Band minimum with Rashba spin–orbit coupling, in a hexagonal lattice with plane group p6

A spin-½ particle in the infinite plane has H = p² + 0.3 p₁σy − 0.3 p₂σx + V, where p₁ and p₂ are the components of −i∇ along ∇x and across it (on the side of ∇y), and

V = −0.6 C₁ − 0.4 C₂ + 0.4 C₃ − 0.2 C₄
C₁ = cos x + cos y + cos(x − y)
C₂ = cos(2x − y) + cos(x − 2y) + cos(x + y)
C₃ = cos 2x + cos 2y + cos(2x − 2y)
C₄ = cos(3x − 2y) + cos(2x + y) + cos(x − 3y)

The coordinates are the phases bᵢ·r of the cell's reciprocal basis, so ∇² = ∂x² + ∂x∂y + ∂y², with energies in units of ħ²b₁²/2m. Reciprocal vectors G = (h, j) have integer entries, and |G|² = h² + hj + j². Bound its least energy E₁ over all Bloch vectors.

Bounds are rounded outwards (lower ones down, upper ones up), and squared distances are rounded up. Percentages come from the printed numbers.

Term by term V ≥ −(0.6×3 + 0.4×3 + 0.4×3 + 0.2×3) = −4.8, and subdividing the cell proves V ≥ v = −2.41. First bound E₀, the least energy of p² + V, whose eigenfunction is positive and so fully symmetric.

function | t = p² | mean square
f₁ = 1 | 0 | 1
f₂ = cos x + cos y + cos(x − y) | 1 | 3/2
f₃ = cos(2x − y) + cos(x − 2y) + cos(x + y) | 3 | 3/2
f₄ = cos 2x + cos 2y + cos(2x − 2y) | 4 | 3/2
f₅ = cos(3x − y) + cos(2x − 3y) + cos(x + 2y) | 7 | 3/2
f₆ = cos(3x − 2y) + cos(2x + y) + cos(x − 3y) | 7 | 3/2
f₇ = cos 3x + cos 3y + cos(3x − 3y) | 9 | 3/2
f₈ = cos(4x − 2y) + cos(2x − 4y) + cos(2x + 2y) | 12 | 3/2
f₉ = cos(4x − 3y) + cos(3x + y) + cos(x − 4y) | 13 | 3/2

C₁f₁ = f₂
C₂f₁ = f₃
C₃f₁ = f₄
C₄f₁ = f₆
Vf₁ = −0.6 f₂ − 0.4 f₃ + 0.4 f₄ − 0.2 f₆
C₁f₂ = (3/2) f₁ + f₂ + f₃ + (1/2) f₄
C₂f₂ = f₂ + f₄ + (1/2) f₅ + (1/2) f₆
C₃f₂ = (1/2) f₂ + f₃ + (1/2) f₅ + (1/2) f₆ + (1/2) f₇
C₄f₂ = (1/2) f₃ + (1/2) f₄ + (1/2) f₅ + (1/2) f₇ + (1/2) f₈ + (1/2) f₉
Vf₂ = −0.9 f₁ − 0.8 f₂ − 0.3 f₃ − 0.8 f₄ − 0.1 f₅ + 0.1 f₇ − 0.1 f₈ − 0.1 f₉

Orthogonal to f₁ and f₂, p² + V ≥ t + v ≥ 3 − 2.41 = 0.59. So E = −0.879 is a lower bound if the Schur complement of p² + V − E on f₁ and f₂ is nonnegative. Each other function lowers that by at most the product of its couplings over t + v − E, which leaves [[a, b], [b, c]], with
a = 0.879 − 0.24/1.469 − 0.24/2.469 − 0.06/5.469 ≥ 0.6074
c = 1.6185 − 0.135/1.469 − 0.96/2.469 − 0.015/5.469 − 0.015/7.469 − 0.015/10.469 − 0.015/11.469 ≥ 1.1302
|b| = |−0.9 − 0.18/1.469 + 0.48/2.469| ≤ 0.8282
As a > 0 and ac ≥ b², E₀ ≥ −0.879. From above, f₁ + u f₂ has energy (−1.8 u + 0.3 u²)/(1 + 1.5 u²), and u = 0.71 gives E₀ ≤ −0.641. More functions give −0.76390 ≤ E₀ ≤ −0.76389.

Without V the least energy is min [p² − 0.3 |p|] = −0.0225, so E₁ ≥ −2.4325. Multiplying the minimizing spinor plane wave by that eigenfunction gives E₁ ≤ E₀ − 0.0225 ≤ −0.7863. Completing squares, H = (p₁ + 0.15σy)² + (p₂ − 0.15σx)² − 0.045 + V. A gauge field, even a matrix one, can't bring the kinetic energy below that of the spinor's modulus, so this diamagnetic inequality gives E₁ ≥ E₀ − 0.045 ≥ −0.8089. Or give a share s of p² to the spin terms and the rest to V, and add the two parts' least energies. These rows include the best of s = 0.1, 0.2, …, 0.9:

s | spin part ≥ | lattice part ≥ | E₁ ≥
0.2 | −0.1125 | −0.8895 | −1.0020
0.4 | −0.0563 | −1.0458 | −1.1021

V's symmetries, with the spin turned to match, and time reversal leave 1/6 of the zone, a triangle with corners Γ = (0, 0), K′ = (2/3, −1/3) and K = (1/3, 1/3). Keep 146 spinor waves, and use H ≥ p² − 0.3 |p| − 2.41 on the rest, with |p| ≥ |G| − max |k|, in a Schur complement at energy 0.4, to get a lower matrix. Cut the domain into cells, and let μ be the lower matrix's least eigenvalue at k, which is at most the lowest band there. For any point c, μ − |k − c|² is concave in k, so its least value at the corners bounds the whole cell. With rounded entries, eight triangles give E₁ ≥ −0.8258:

corners | μ there | c | squared distance to c | least difference
Γ, (1/6, −1/12), (1/6, 1/6) | −0.8023, −0.8052, −0.8031 | (0.09, 0.07) | 0.0193, 0.0177, 0.0227 | −0.8258
(1/6, −1/12), (1/3, −1/6), (1/6, 1/6) | −0.8052, −0.8031, −0.8031 | (0.24, 0) | 0.0185, 0.0210, 0.0210 | −0.8241
(1/6, 1/6), (1/3, −1/6), (1/3, 1/12) | −0.8031, −0.8031, −0.7995 | (0.25, 0) | 0.0209, 0.0209, 0.0209 | −0.8240
(1/6, 1/6), (1/3, 1/12), K | −0.8031, −0.7995, −0.7934 | (0.24, 0.24) | 0.0162, 0.0187, 0.0262 | −0.8196
(1/3, −1/6), (1/2, −1/4), (1/2, 0) | −0.8031, −0.7978, −0.7945 | (0.41, −0.09) | 0.0177, 0.0193, 0.0243 | −0.8208
(1/3, −1/6), (1/2, 0), (1/3, 1/12) | −0.8031, −0.7945, −0.7995 | (0.4, −0.08) | 0.0178, 0.0244, 0.0203 | −0.8209
(1/3, 1/12), (1/2, 0), K | −0.7995, −0.7945, −0.7934 | (0.4, 0.16) | 0.0155, 0.0196, 0.0230 | −0.8164
(1/2, −1/4), K′, (1/2, 0) | −0.7978, −0.7934, −0.7945 | (0.57, −0.16) | 0.0193, 0.0227, 0.0193 | −0.8171

Ritz's value at (1/8, 3/64), found by the bisection below, gives E₁ ≤ −0.805190. The slack is the distance to the best upper bound, as a share of E₀ − E₁ ≈ 0.0413. Now bisect the worst cell repeatedly, each half keeping its parent's bound if that is better. Here the corner values and distances aren't rounded.

method | E₁ ≥ | slack | time
diamagnetic | −0.8089 | 9.0% | –
sharing, s = 0.2 | −1.0020 | 477% | –
one triangle | −0.9076 | 248% | 28 ms
eight triangles | −0.8240 | 46% | 0.3 s
30 triangles | −0.8094 | 10% | 1.1 s
120 triangles | −0.80552 | 0.80% | 4.6 s
500 triangles | −0.805217 | 0.065% | 18 s

So −0.805217 ≤ E₁ ≤ −0.805190. At Γ the band is at least −0.8023, so the minimum isn't there. The spin terms gain between 1.83 and 1.84 times what they do without V. At other couplings:

spin–orbit terms times | E₀ − E₁ | without V | a near-best k
0.5 | [0.0103, 0.0105] | 0.0056 | (0.04, 0.04)
1 | [0.0412, 0.0414] | 0.0225 | (0.13, 0.05)
1.5 | [0.0919, 0.0927] | 0.0506 | (0.25, 0)